32 particles with the Gaussian core exp(−4r²) in a periodic 3D cell

32 identical classical particles lie in a periodic cell of volume 32, which is a cube. They and their images interact by v(r) = exp(−4r²). Enclose e₀, the least value of the energy per particle e.

Bounds, including the one on the difference from the infinite crystal, are rounded outwards (lower ones down, upper ones up). Gaps come from the printed bounds.

The edges are 3.175, 3.175, 3.175, and the wave exp(2πik·x) with indices (n₁ n₂ n₃) has k² = q/10.079, where q = n₁² + n₂² + n₃². Take Ewald's split v = s + w with s = v and w = 0, as this Gaussian is narrow, and let a hat denote the Fourier transform. Then e = b + ½ Σ s(r) + ½ Σ m ŵ(k). The first sum is over a particle's partners and images, averaged over particles, and the second over k ≠ 0, with m = |Σ exp(2πik·x)|²/1024. The constant is b = [ŵ(0) − w(0)]/2 = 0. Both sums are nonnegative, so e₀ ≥ 0.

A Bravais lattice fits if its reciprocal basis has integer indices with determinant ±32. The best found are:
basis | q | first three r (partners) | ½ Σ s | e, at most
(2 2 2) (2 −2 2) (2 2 −2) | 12, 12, 12 | 1.122 (12), 1.587 (6), 1.944 (24) | 0.0390 | 0.0390
(1 −1 −3) (1 3 1) (3 −2 0) | 11, 11, 13 | 0.972 (2), 1.078 (2), 1.148 (2) | 0.04584 | 0.0459
(1 0 3) (2 −2 −2) (2 2 −2) | 10, 12, 12 | 1.012 (4), 1.122 (2), 1.255 (4) | 0.04621 | 0.0463
(1 1 3) (3 −1 1) (2 2 −2) | 11, 11, 12 | 0.972 (2), 1.122 (6), 1.255 (4) | 0.0463 | 0.0463
None of 304 numerical descents beats the first.

Following Delsarte and Yudin, move a function g(x) = Σ g_k cos(2πk·x)/32 from the first sum to the second. Both stay nonnegative if g lies below s summed over images and g_k ≥ −ŵ(k), and the bound rises by [g₀ − g(0)]/2. Linear programs find g, and Taylor bounds on boxes prove the inequality. Gaps are relative to the 0.0390 between b and the upper bound. The relaxed (dual) optimum can give an unused wave an impossible m ≤ −0.002, and the first with k² < 5.5 is named.
q up to | waves | lower bound | gap | violated | seconds
3 | 26 | 0.0042 | 89% | m(2 0 0) = −0.76 | 0.2
6 | 80 | 0.0309 | 21% | m(2 2 0) = −0.15 | 0.4
12 | 178 | 0.0364 | 6.7% | m(4 1 0) = −0.061 | 0.8
24 | 484 | 0.0371 | 4.9% | m(4 3 0) = −0.042 | 2.7
36 | 924 | 0.0375 | 3.8% | m(6 2 1) = −0.021 | 4.2
49 | 1418 | 0.0375 | 3.8% | m(5 5 1) = −0.017 | 2.5
So 0.0375 ≤ e₀ ≤ 0.0390.

Some waves of the best certificate, with m averaged over those related by symmetry (uncertified; 0 means zero within the solvers' tolerance):
indices | number | q | k | g_k | m, relaxed | m, trial
(1 0 0) | 6 | 1 | 0.315 | 0.172 | 0 | 0
(1 1 0) | 12 | 2 | 0.445 | 0.119 | 0 | 0
(1 1 1) | 8 | 3 | 0.546 | 0.0806 | 0 | 0
(2 0 0) | 6 | 4 | 0.630 | 0.0538 | 0 | 0
(2 1 0) | 24 | 5 | 0.704 | 0.0337 | 0 | 0
(2 1 1) | 24 | 6 | 0.772 | 0.0206 | 0 | 0
(2 2 0) | 12 | 8 | 0.891 | 0.00592 | 0 | 0
(2 2 1) | 24 | 9 | 0.945 | 0.0031 | 0 | 0
(3 0 0) | 6 | 9 | 0.945 | 0.0027 | 0 | 0
(3 1 0) | 24 | 10 | 0.996 | 0.00083 | 0 | 0
(3 1 1) | 24 | 11 | 1.045 | 0 | 0.071 | 0
(2 2 2) | 8 | 12 | 1.091 | 6.4×10⁻⁵ | 0 | 1
(3 2 0) | 24 | 13 | 1.136 | 0 | 0.24 | 0
(3 2 1) | 48 | 14 | 1.179 | 0 | 0.11 | 0
(4 0 0) | 6 | 16 | 1.260 | 0 | 0.23 | 1
(3 2 2) | 24 | 17 | 1.299 | 0.00026 | 0 | 0
(4 1 0) | 24 | 17 | 1.299 | 0.00036 | 0 | 0
(4 4 0) | 12 | 32 | 1.782 | 5.2×10⁻⁵ | 0 | 1
Over all waves, and from unrounded values, the trial's ½ Σ (ŵ + g_k) m is 40% of the gap, with 22% from (4 4 0), and its pairs' s − g is the rest.

The infinite fcc crystal has e = 0.0390. The trial matches that, and nothing in this cell is more than 0.0015 lower.